Two electrons on a ring, between two solvable couplings

Two spin-polarized electrons on a ring have H = ½(p₁² + p₂²) + V, with V = 20/r along the chord r, for unit radius. For a radius of 20 bohr the energy is E/400 hartree. E is the lowest level with total angular momentum 1.

Bounds are rounded outwards (lower ones down, upper ones up), and λ's fraction of the way between the solvable couplings is rounded down. Relative errors come from the printed numbers.

Write the state as f(r) times the free state with momenta 0 and 1. On f, H = 1/2 + K + V, and means ⟨…⟩ have the weight r²/(4 − r²)^(1/2) on [0, 2]. Here Krᵏ = ¼k(k + 2) rᵏ − k(k + 1) rᵏ⁻². With V = λ/r and ε = E − 1/2, f = Σcₖrᵏ needs k(k + 1)cₖ = λcₖ₋₁ + [¼(k − 2)k − ε]cₖ₋₂, with c₀ = 1.

To end at degree 5 the series needs ε = 35/4, and then c₁ = (1/2)λ, c₂ = −35/24 + (1/12)λ², c₃ = −(131/288)λ + (1/144)λ³, c₄ = 63/128 − (293/5760)λ² + (1/2880)λ⁴, c₅ = (3187/34560)λ − (493/172800)λ³ + (1/86400)λ⁵ and c₆ = −33/1024 + (16043/2903040)λ² − (47/518400)λ⁴ + (1/3628800)λ⁶. The largest zero of c₆, λ ≈ 15.841203, gives the nodeless ground state f ≈ 1 + 7.921r + 19.45r² + 20.40r³ + 9.593r⁴ + 1.665r⁵.

To end at degree 6 the series needs ε = 12, and then c₁ = (1/2)λ, c₂ = −2 + (1/12)λ², c₃ = −(61/96)λ + (1/144)λ³, c₄ = 1 − (47/640)λ² + (1/2880)λ⁴, c₅ = (799/3840)λ − (251/57600)λ³ + (1/86400)λ⁵, c₆ = −1/7 + (2491/161280)λ² − (53/345600)λ⁴ + (1/3628800)λ⁶ and c₇ = −(88069/6021120)λ + (15917/30105600)λ³ − (11/3225600)λ⁵ + (1/203212800)λ⁷. The largest zero of c₇, λ ≈ 21.988715, gives likewise f ≈ 1 + 10.99r + 38.29r² + 59.86r³ + 46.66r⁴ + 17.74r⁵ + 2.622r⁶.

ε(λ) is concave, being a minimum of linear functions, and λ = 20 lies at least 0.67650 of the way from 15.841203 to 21.988715, so ε ≥ 35/4 + 0.67650 × 13/4 ≥ 10.9486. The two exact states, used as trial states, give the tangents 35/4 + 4.158797 × 0.5311865 ≤ 10.9591 and 12 − 1.988715 × 0.5265273 ≤ 10.9529, whose slopes are their means of 1/r.

At λ = 20 itself, take ε = 10.9, the best from a scan, and stop at degree 6, working with exact coefficients and rounding only for display:
f ≈ 1 + 10r + (1891/60)r² + (3173/72)r³ + 30.045r⁴ + 9.5265r⁵ + 1.0312r⁶
(K + V − 10.9)f ≈ 0.1425r⁵ + 1.134r⁶.
Both are positive, so Barta gives ε ≥ 10.9.
With 11.49 and degree 5:
f ≈ 1 + 10r + 31.418r² + 43.414r³ + 28.506r⁴ + 7.8031r⁵
(K + V − 11.49)f ≈ −0.4345r⁴ − 21.38r⁵.
Their signs differ everywhere, so the mean energy is lower and ε ≤ 11.49.

⟨Krᵏ⟩ = 0 and ⟨r⟩ = μ = (16/3)/π ≈ 1.697653 give ⟨r²⟩ = 3, ⟨r³⟩ = (16/5)μ, ⟨r⁴⟩ = 10, ⟨r⁵⟩ = (384/35)μ, ⟨r⁶⟩ = 35, ⟨r⁷⟩ = (4096/105)μ and ⟨r⁸⟩ = 126, and so on. So Barta's unrounded f has ⟨f²⟩ ≈ 921875, mean 10.9 + 0.05166023 and variance 4.826×10⁻⁵. The series ends at degree 7 with one change of sign at λ ≈ 18.94, where the second level is therefore at least 63/4, and it rises with λ, so Temple subtracts 4.826×10⁻⁵/(63/4 − 10.95166023).

Against the estimate ε ≈ 10.95165143 from 14 powers:
method | ε | relative error
chord | ≥ 10.9486 | 0.028%
series of degree 6 | ≥ 10.9 | 0.47%
Temple | ≥ 10.9516501 | 1.2×10⁻⁵%
better tangent | ≤ 10.9529 | 0.011%
series of degree 5 | ≤ 11.49 | 4.9%
mean of Barta's f | ≤ 10.9516603 | 8.1×10⁻⁵%
Hence 11.4516501 ≤ E ≤ 11.4516603.